Weighted Anderson clusters for a spin-1 Heisenberg branched chain with four sites and one pendant spin per cell

Each cell n ∈ ℤ has spins aₙ, bₙ, cₙ and dₙ of length 1 (ħ = 1), and

H = Σₙ [aₙ·bₙ + 0.5 (aₙ·aₙ₊₁ + bₙ·cₙ + cₙ·dₙ)].

Bound the ground-state energy per cell, e, by sharing each coupling among its copies in a finite cluster, equally and then optimally.

Gaps and percentage ranges come from the printed, rounded bounds, and the ranges are rounded outwards (lower ends down, upper ends up).

If the translates of K add up to H, then e is at least K's lowest level. All bounds are verified and rounded outwards. On the consecutive sites a₁, b₁, c₁, d₁, a₂, b₂ (written a₁…b₂), equal shares give

K = (1/2) (a₁·b₁ + a₂·b₂ + a₁·a₂ + b₁·c₁ + c₁·d₁).

The lowest sectors of K begin at −3.6851 for total spin 0 (15 multiplets), −3.531 for 1 (36), −3.009 for 2 (40) and −2.093 for 3 (29). So e ≥ −3.686.

The lowest multiplet has ⟨a₁·b₁⟩ = −1.53 and ⟨a₂·b₂⟩ = −1.69. To first order, moving part of a positive coupling to a copy with a higher mean raises the level. Optimizing and rounding gives

K = (11/12) a₁·b₁ + (1/12) a₂·b₂ + 0.5 a₁·a₂ + 0.5 b₁·c₁ + 0.5 c₁·d₁.

The lowest sectors of K begin at −3.6521 for total spin 0, −3.597 for 1, −3.463 for 2 and −2.743 for 3. So e ≥ −3.653.

Matrix-product states of bond dimension χ give e ≤ −3.223 (χ = 2), −3.386 (χ = 4), −3.427 (χ = 8), −3.447 (χ = 16), −3.451 (χ = 32) and −3.452 (χ = 48). For 5 of the 10 clusters tried, picked by their results, the table has the lower bound with equal shares, that level's total spin, and the bound with optimized shares. A gap is the distance to −3.452 as a fraction of |e| ≈ 3.452.

cluster | spins | states | equal shares | total spin | gap | optimized | gap | time
a₁…a₂ | 5 | 243 | −3.654 | 1 | 5.9% | −3.654 | 5.9% | 0.01 s
a₁…b₂ | 6 | 729 | −3.686 | 0 | 6.8% | −3.653 | 5.8% | 0.05 s
a₁…c₂ | 7 | 2187 | −3.658 | 1 | 6.0% | −3.621 | 4.9% | 0.09 s
a₁…d₂ | 8 | 6561 | −3.621 | 0 | 4.9% | −3.621 | 4.9% | 0.07 s
a₁…a₃ | 9 | 19683 | −3.553 | 1 | 2.9% | −3.517 | 1.9% | 0.9 s

So −3.517 ≤ e ≤ −3.452. The lower bound comes from the row a₁…a₃, whose shares are listed below. On a₁…c₂ optimizing gains 0.037. With the rest kept equal, reweighting aₙ·bₙ alone recovers 7% of the unrounded gain; bₙ·cₙ alone, 90% (separate gains need not add up).

On a₁…a₃, the rounded shares below, listed from left to right, prove e ≥ −3.517. At the optimum, some state of the lowest level gives all copies of a term one mean. The means are uncertified.

term | copies' means at equal shares | new shares | common mean at the optimum | trial state
aₙ·bₙ | −1.74, −1.53 | 0.23, 0.77 | −1.618 | −1.638
aₙ·aₙ₊₁ | −0.82, −1.27 | 0.29, 0.21 | −0.994 | −0.822
bₙ·cₙ | −0.98, −1.16 | 0.1, 0.4 | −1.082 | −1.046
cₙ·dₙ | −1.80, −1.67 | 0.08, 0.42 | −1.720 | −1.760

The classical energy is −2.5, so fluctuations deepen it by 38.0 to 40.7%. Linear spin-wave theory gives −3.3365, above [−3.517, −3.452].

With coupling J on aₙ·aₙ₊₁, bₙ·cₙ and cₙ·dₙ, the cluster a₁…b₂ has these rounded best shares. The upper bounds use χ ≤ 16.

J | equal-share bound | shares of aₙ·bₙ | e ≥ | e ≤
0.25 | −2.713 | 1, 0 | −2.689 | −2.619
0.75 | −4.756 | 1, 0 | −4.720 | −4.394
1 | −5.871 | 1, 0 | −5.831 | −5.391
1.5 | −8.175 | 1, 0 | −8.132 | −7.452